Seven quantum particles joined as a network of 8 bonds: bounds from springs

Seven distinguishable particles of mass 1 move in the one-dimensional continuum at zero total momentum. They are bonded along 12, 17, 23, 34, 37, 47, 57, 67, and H = Σpᵢ²/2mᵢ + Σ_bonds v(r), with ħ = 1. Bound the ground-state energy E for v = ln r and v = r³.

Bounds are rounded outwards (lower ones down, upper ones up), and the constants in their formulas in the safe direction. Percentages come from the printed numbers.

If the kinetic energy is at least Σap², with each p conjugate to its bond, then E is at least the sum of the lowest levels e(a) of ap² + v. The naive split divides each particle's 1/2m equally among its bonds. Any springs kr²/2 on the bonds give a split that wastes nothing: if their ground state has ⟨r²⟩ = (1/2)D on a bond, then a = kD²/2 and p = Σₗ⟨rₗ·r⟩pₗ/⟨r²⟩ (optimized Hall–Post). In the tables D, a and e are rounded down in turn, and sums count each bond of a row. For k = 1 the normal modes' z = ω² solve (z − 1)(z⁵ − 15z⁴ + 81z³ − 195z² + 207z − 77) = 0, and are 0.827, 1, 1.47, 2.60, 3.96, 6.14, so Σω = ΣD ≈ 9.20.
bonds | naive a | D | a
12 | 1/4 + 1/4 = 1/2 | 1.193189 | 0.711849
17 | 1/4 + 1/10 = 7/20 | 1.115281 | 0.621925
23 | 1/4 + 1/6 = 5/12 | 1.161072 | 0.674044
34 | 1/6 + 1/4 = 5/12 | 1.108420 | 0.614297
37 | 1/6 + 1/10 = 4/15 | 0.985011 | 0.485123
47 | 1/4 + 1/10 = 7/20 | 1.065638 | 0.567792
57, 67 | 1/2 + 1/10 = 3/5 | 1.287365 | 0.828654

For v = ln r, scaling gives e(a) ≥ −0.529838 + (ln a)/2. The best springs obey k ∝ 1/D, solved by iteration (0.05 s) and rounded.
bond | naive e | e at k = 1 | tuned k | D | a | e
12 | −0.8765 | −0.6998 | 0.76 | 1.34901 | 0.69153 | −0.7143
17 | −1.0548 | −0.7674 | 0.84 | 1.22601 | 0.63130 | −0.7599
23 | −0.9676 | −0.7271 | 0.8 | 1.28658 | 0.66211 | −0.7360
34 | −0.9676 | −0.7735 | 0.88 | 1.17130 | 0.60365 | −0.7823
37 | −1.1908 | −0.8916 | 1 | 1.02839 | 0.52879 | −0.8485
47 | −1.0548 | −0.8129 | 0.91 | 1.12569 | 0.57656 | −0.8052
57 (×2) | −0.7853 | −0.6239 | 0.65 | 1.57999 | 0.81131 | −0.6344
Summing over bonds gives E ≥ −7.6827 (naive), −5.9201 (k = 1) and −5.9150 (tuned k). Parabolas α + 3.79 kr²/2 that touch v lie above it, so envelope theory gives Σα + (1/2)Σω ≤ −8.4516 + 4.1110 × √3.79, and E ≤ −0.4483. A Gaussian with variances sD has ⟨H⟩ ≤ 1.0278/s + 4 ln s − 4.0942, so E ≤ −5.5296 at s = 0.257. Write it as exp(−ρ²/4s). Any function of this hyperradius ρ sees at most −0.68520∇² + 8 ln ρ − 10.557 in 6 dimensions, the operator that reproduces those terms, so E ≤ −5.6319.
Thus −5.9150 ≤ E ≤ −5.6319. Relative to ⟨T⟩ = 4, the three splits fall short by 51%, 7.2% and 7.1%, and the envelope misses by 130%. Tuning the springs closes 2% of the gap left at k = 1.

For v = r³, scaling gives e(a) ≥ 1.02294 a^(3/5). The best springs obey k ∝ √D, solved by iteration (0.06 s) and rounded.
bond | naive e | e at k = 1 | tuned k | D | a | e
12 | 0.6748 | 0.834224 | 0.97 | 1.216291 | 0.717491 | 0.838185
17 | 0.5448 | 0.769295 | 0.94 | 1.147460 | 0.618832 | 0.766997
23 | 0.6049 | 0.807352 | 0.96 | 1.188955 | 0.678534 | 0.810574
34 | 0.6049 | 0.763619 | 0.94 | 1.147519 | 0.618895 | 0.767044
37 | 0.4628 | 0.662767 | 0.89 | 1.027426 | 0.469743 | 0.650079
47 | 0.5448 | 0.728389 | 0.93 | 1.104063 | 0.566814 | 0.727636
57 (×2) | 0.7529 | 0.913848 | 1 | 1.290535 | 0.832740 | 0.916549
Summing over bonds gives E ≥ 4.9428 (naive), 6.393342 (k = 1) and 6.393613 (tuned k). Parabolas α + 2.02 kr²/2 that touch v lie below it, so envelope theory gives Σα + (1/2)Σω ≥ −1.0636 + 4.5003 × √2.02, and E ≥ 5.3325. A Gaussian with variances sD has ⟨H⟩ ≤ 1.1251/s + 16.325 s^(3/2), so E ≤ 6.4290 at s = 0.292. Functions of its hyperradius see at most −0.75007∇² + 0.99242 ρ³ in 6 dimensions, so E ≤ 6.4156.
Thus 6.393613 ≤ E ≤ 6.4156. Relative to the best upper bound, the three splits fall short by 23%, 0.35% and 0.34%, and the envelope misses by 17%. Tuning the springs closes 1% of the gap left at k = 1.